Sums of squares for the gap of a qubit chain with a matrix-product ground state

On an infinite chain with the states |0⟩, |1⟩, Ω has amplitudes ⋯A(s₁)A(s₂)⋯, where
A(0) = [[1,−1], [−1,−1]]
A(1) = [[2,2], [1,2]]
In H = Σhᵢ, each h projects 3 adjacent sites on the kernel of their density matrix in Ω. Bound the bulk gap Δ.

All bounds are rounded outwards (lower ones down, upper ones up). The percentage width comes from the printed bounds, as does the percentage after “at least”, which is rounded down.

The entries of A(s₁)A(s₂)A(s₃) give the 3-site states that occur in Ω:
(1,1): 2|000⟩ + 4|001⟩ + |010⟩ + 2|011⟩ + 4|100⟩ − 4|101⟩ − 2|110⟩ + 20|111⟩
(1,2): −2|000⟩ + 4|001⟩ − |010⟩ + 2|011⟩ + 4|100⟩ − 8|101⟩ − 14|110⟩ + 28|111⟩
(2,1): −2|000⟩ + 2|001⟩ + |010⟩ − 10|011⟩ + 2|100⟩ − 5|101⟩ − 2|110⟩ + 14|111⟩
(2,2): −2|000⟩ + 4|001⟩ + 7|010⟩ − 14|011⟩ + 4|100⟩ − 8|101⟩ − 10|110⟩ + 20|111⟩
They span 4 of 8 dimensions. Products of length 2 span all 2×2 matrices and 3 sites have exactly 4 zero-energy states. So on any longer stretch those differ only by their end indices, and Ω is the infinite chain's only one. The range of h is the orthogonal complement, spanned by these vectors:
|001⟩ − |100⟩
2|000⟩ − |001⟩ − 2|100⟩ − 2|101⟩
|000⟩ + 3|001⟩ − 2|010⟩ + 3|100⟩ − 4|101⟩ − 2|111⟩
3|000⟩ − 2|010⟩ − 2|011⟩ + 6|101⟩ − 2|110⟩ + |111⟩

The transfer map E(X) = ΣA(s)XA(s)ᵀ is [[5,3,3,5], [1,3,3,5], [1,3,3,5], [2,3,3,5]] on X₁₁,X₁₂,X₂₁,X₂₂. From x²(x − 3)(x − 13) = 0 its top eigenvalue is λ = 13, with left eigenvector L = [[2,3], [3,5]] and right R = [[13,9], [9,10]]. The next in modulus is 3, so the correlation length is 0.682.

One site has density matrix [[197,−528], [−528,1493]]/1690. A single mode Σₓe^(ikx)(Oₓ − ⟨O⟩)Ω is orthogonal to Ω, so Δ is at most its energy f/S, where f and S are the Fourier sums over all x of ⟨O₀†HOₓ⟩ and of the connected Cₓ = ⟨O₀†Oₓ⟩. Cₓ and S come from unrounded values. Leaving out each O that repeats a bound:
O | ⟨O⟩ | C₀, C₁, C₂ | f | k | S | Δ ≤
|0⟩⟨0| | 0.117 | 0.103, 0.0101, 0.000154 | 0.1428 + 0.02472 cos k − 0.001834 cos 2k | 0 | 0.1235 | 1.35
|0⟩⟨1| | −264/845 | 0.786, −0.00694, 0.00247 | 0.9395 − 0.1754 cos k + 0.01296 cos 2k | 0 | 0.7784 | 0.999
|1⟩⟨0| | −264/845 | 0.0190, −0.00694, 0.00247 | 0.0277 − 0.0175 cos k + 0.00748 cos 2k | 2π/3 | 0.0244 | 1.35
Optimizing a plane wave of one tensor B that replaces the A's on 1, 2, 3, 4, 5, 6 sites (4, 8, 16, 32, 64, 128 parameters, 0.1 s) gives Δ ≤ 0.5368, 0.5328, 0.5317, 0.5314, 0.5313, 0.5313 at k = 0.

A short certificate, checked exactly, is M = 0.25{h₁,h₂} + 0.5{h₂,h₃} + 0.25{h₃,h₄} + 0.5{h₁,h₃} + 0.5{h₂,h₄} + {h₁,h₄} + 0.1h₁ + 0.32h₂ + 0.32h₃ + 0.1h₄ ≥ 0, with h² = h. The anticommutators have total weight 1 at each distance up to 3, as in H², and farther terms commute and have products ≥ 0. So the translates of M add up to at most H² − 0.16H, and Δ ≥ 0.16.

Lower bounds. Let εₘ be the least nonzero level of m consecutive terms with open ends. Terms more than 2 apart commute, so their products are ≥ 0, and ‖h‖ ≤ 1. Squaring the block and adding its translates, as Knabe did, then gives Δ ≥ (mεₘ − 2²)/(m − 2), which no length below makes positive. More flexibly, a semidefinite program makes Σᵢⱼhᵢhⱼ/(m − |i − j|) − γΣhᵢ/m + Y⊗1 − 1⊗Y ≥ 0 on the block, where Y acts on the excited states of m − 1 terms, within each class of strings that they connect. Over all translates Y cancels and only distant products are missing, so H² ≥ γH and Δ ≥ γ.
m | largest matrix | εₘ ≥ | unknowns in Y | γ | seconds
3 | 32 | 0.2725 | 78 | 0.295 | 0.03
4 | 64 | 0.2810 | 406 | 0.442 | 0.2
5 | 128 | 0.3150 | 1830 | 0.518 | 3
6 | 256 | 0.3542 | 7750 | 0.5302 | 79
7 | 512 | 0.3889 | – | not run | 0.2

What mattered at m = 5. Each version of that inequality is limited by a worst block state (uncertified), whose products at distance 0, 1, … add up to about the best γ, in units of its energy. With Y = 0 it has 8.3, 25.2, 33.0, 25.2, 8.3% of its energy on successive terms, whereas Y forces equal shares.
version | products by distance | γ
Y = 0 | 1.000, −0.904, 0.068, 0.013, 0.002 | 0.179
no products beyond distance 2 | 1.000, −0.816, 0.130 | 0.314
full | 1.000, −0.561, 0.051, 0.019, 0.010 | 0.518

So 0.5302 ≤ Δ ≤ 0.5313, a width of 0.21% of the upper bound. The level ε₇ ≤ 0.3890, with 6, 15, 19, 20, 19, 15, 6% of its energy on successive terms, lies at least 26% below Δ: the ends put it inside the bulk gap. A ring of 14 sites has gap 0.531 (uncertified).